The hyperfine ground state of a vacancy with 33 nuclei

A spin 1/2, S₁, has H = Σ A S₁·I (model values, MHz) with 6 × ¹¹B (I = 3/2, A = 60), 3 × ¹⁴N (I = 1, A = 30), 3 × ¹⁴N (I = 1, A = 24), 6 × ¹⁴N (I = 1, A = 15), 3 × ¹¹B (I = 3/2, A = 5), 3 × ¹¹B (I = 3/2, A = 4), 3 × ¹⁴N (I = 1, A = 2) and 6 × ¹¹B (I = 3/2, A = 1). Bound the lowest energy E₀.

Bounds are rounded outwards (lower ones down, upper ones up), term by term in the sums for δ. Errors come from the printed bounds.

E₀ is at least the sum of the minima of H's parts, and for spins a ≤ b a dot product lies between −a(b+1) and ab. Nucleus by nucleus, E₀ ≥ −6×60×(1/2)×(3/2 + 1) − 3×30×(1/2)×(1 + 1) − 3×24×(1/2)×(1 + 1) − 6×15×(1/2)×(1 + 1) − 3×5×(1/2)×(3/2 + 1) − 3×4×(1/2)×(3/2 + 1) − 3×2×(1/2)×(1 + 1) − 6×1×(1/2)×(3/2 + 1) = −749.25.

Call the groups' total spins S₂ to S₉. A star of bonds has no sign problem, so by Perron–Frobenius the ground state has each at its largest size, K = 6×3/2 = 9 for S₂, 3×1 = 3 for S₃, 3×1 = 3 for S₄, 6×1 = 6 for S₅, 3×3/2 = 9/2 for S₆, 3×3/2 = 9/2 for S₇, 3×1 = 3 for S₈ and 6×3/2 = 9 for S₉. Lieb–Mattis gives its total spin, S = |9 + 3 + 3 + 6 + 9/2 + 9/2 + 3 + 9 − 1/2| = 83/2. The collinear state gives E₀ ≤ −(1/2)×(60×9 + 30×3 + 24×3 + 15×6 + 5×9/2 + 4×9/2 + 2×3 + 1×9) = −423.75, and group by group E₀ ≥ −60×(1/2)×(9 + 1) − 30×(1/2)×(3 + 1) − 24×(1/2)×(3 + 1) − 15×(1/2)×(6 + 1) − 5×(1/2)×(9/2 + 1) − 4×(1/2)×(9/2 + 1) − 2×(1/2)×(3 + 1) − 1×(1/2)×(9 + 1) = −494.25.

Slice the couplings into nested layers, each with one coupling to a sum of spins S(…):
  30 S₁·S₂ ≥ −30×(1/2)×(9 + 1) = −150
  6 S₁·S(2,3) ≥ −6×(1/2)×(12 + 1) = −39
  9 S₁·S(2,3,4) ≥ −9×(1/2)×(15 + 1) = −72
  10 S₁·S(2,3,4,5) ≥ −10×(1/2)×(21 + 1) = −110
  S₁·S(2…6) ≥ −1×(1/2)×(51/2 + 1) = −13.25
  2 S₁·S(2…7) ≥ −2×(1/2)×(30 + 1) = −31
  S₁·S(2…8) ≥ −1×(1/2)×(33 + 1) = −17
  S₁·S(2…9) ≥ −1×(1/2)×(42 + 1) = −21.5
So E₀ ≥ −453.75.

For spin 1/2 and A > 0 the ground state has every group up and the central spin down, mixed with single flip-flops. Its energy is −ΣAK/2 − δ, where the secular equation reads δ = Σ A²K/(2ΣAK + 2δ − A). Here 2ΣAK = 1695 and A²K = 60²×9 = 32400, 30²×3 = 2700, 24²×3 = 1728, 15²×6 = 1350, 5²×9/2 = 112.5, 4²×9/2 = 72, 2²×3 = 12, 1²×9 = 9. The right side falls with δ, so upper and lower bounds alternate, starting from half the largest A:
  δ ≤ 30 gives δ ≥ 32400/1695 + 2700/1725 + 1728/1731 + 1350/1740 + 112.5/1750 + 72/1751 + 12/1753 + 9/1754 ≥ 19.11 + 1.56 + 0.99 + 0.77 + 0.06 + 0.04 + 0.006 + 0.005 = 22.541
  δ ≥ 22.541 gives δ ≤ 32400/1680.082 + 2700/1710.082 + 1728/1716.082 + 1350/1725.082 + 112.5/1735.082 + 72/1736.082 + 12/1738.082 + 9/1739.082 ≤ 19.29 + 1.58 + 1.01 + 0.79 + 0.07 + 0.05 + 0.007 + 0.006 = 22.803
  δ ≤ 22.803 gives δ ≥ 32400/1680.606 + 2700/1710.606 + 1728/1716.606 + 1350/1725.606 + 112.5/1735.606 + 72/1736.606 + 12/1738.606 + 9/1739.606 ≥ 19.278 + 1.578 + 1.006 + 0.782 + 0.064 + 0.041 + 0.006 + 0.005 = 22.76
  δ ≥ 22.76 gives δ ≤ 32400/1680.52 + 2700/1710.52 + 1728/1716.52 + 1350/1725.52 + 112.5/1735.52 + 72/1736.52 + 12/1738.52 + 9/1739.52 ≤ 19.28 + 1.579 + 1.007 + 0.783 + 0.065 + 0.042 + 0.007 + 0.006 = 22.769
So E₀ ≥ −(1695/4 + 22.769) = −446.519, and E₀ ≤ −446.51.

From above, couple spins of sizes a and b to c (a ⊗ b → c), step by step. In a coupled state Sᵢ acts as gᵢS(X) (projection theorem), with g = 1 at first. Joining X to Y adds the energy G times the product S(X)·S(Y), where G = Σ A gᵢgⱼ over the bonds between them:
  Align S(2,3,4) to 15: g = 1/5 for spin 3 and 3/5 for spin 9.
  Align S(5…9) to 27: g = 1/9 for spin 3, 1/6 for spin 9/2, 2/9 for spin 6 and 1/3 for spin 9.
  S₁ with S(2,3,4), 1/2 ⊗ 15 → 29/2: product (224.75 − 0.75 − 240)/2 = −8, G = 60×(3/5) + 30×(1/5) + 24×(1/5) = 46.8, energy −374.4; g scales by (0.75 − 8)/224.75 = −1/31 and 32/31.
  S(1,2,3,4) with S(5…9), 29/2 ⊗ 27 → 83/2: product (1763.75 − 224.75 − 756)/2 = 391.5, G = 15×(−1/31)×(2/9) + 5×(−1/31)×(1/6) + 4×(−1/31)×(1/6) + 2×(−1/31)×(1/9) + 1×(−1/31)×(1/3) = −97/558, energy −8439/124.
So E₀ ≤ −374.4 − 8439/124 < −442.45, with S = 83/2.

Diagonalizing 9 states certifies −446.5155 ≤ E₀ ≤ −446.5154 MHz. Measured from the upper end, and relative to the 22.7654 that it gains below the collinear state, the errors are 1330% for nuclei, 210% for groups, 32% for layers, 0.016% for δ's lower bound on E₀ and 18% for the coupled state. At total Sᶻ = 83/2, ⟨Sᶻ⟩ ≈ −0.474 for S₁, 8.978 for S₂, 2.998 for S₃, 2.999 for S₄, 5.999 for S₅, 4.500 for S₆, 4.500 for S₇, 3.000 for S₈ and 9.000 for S₉.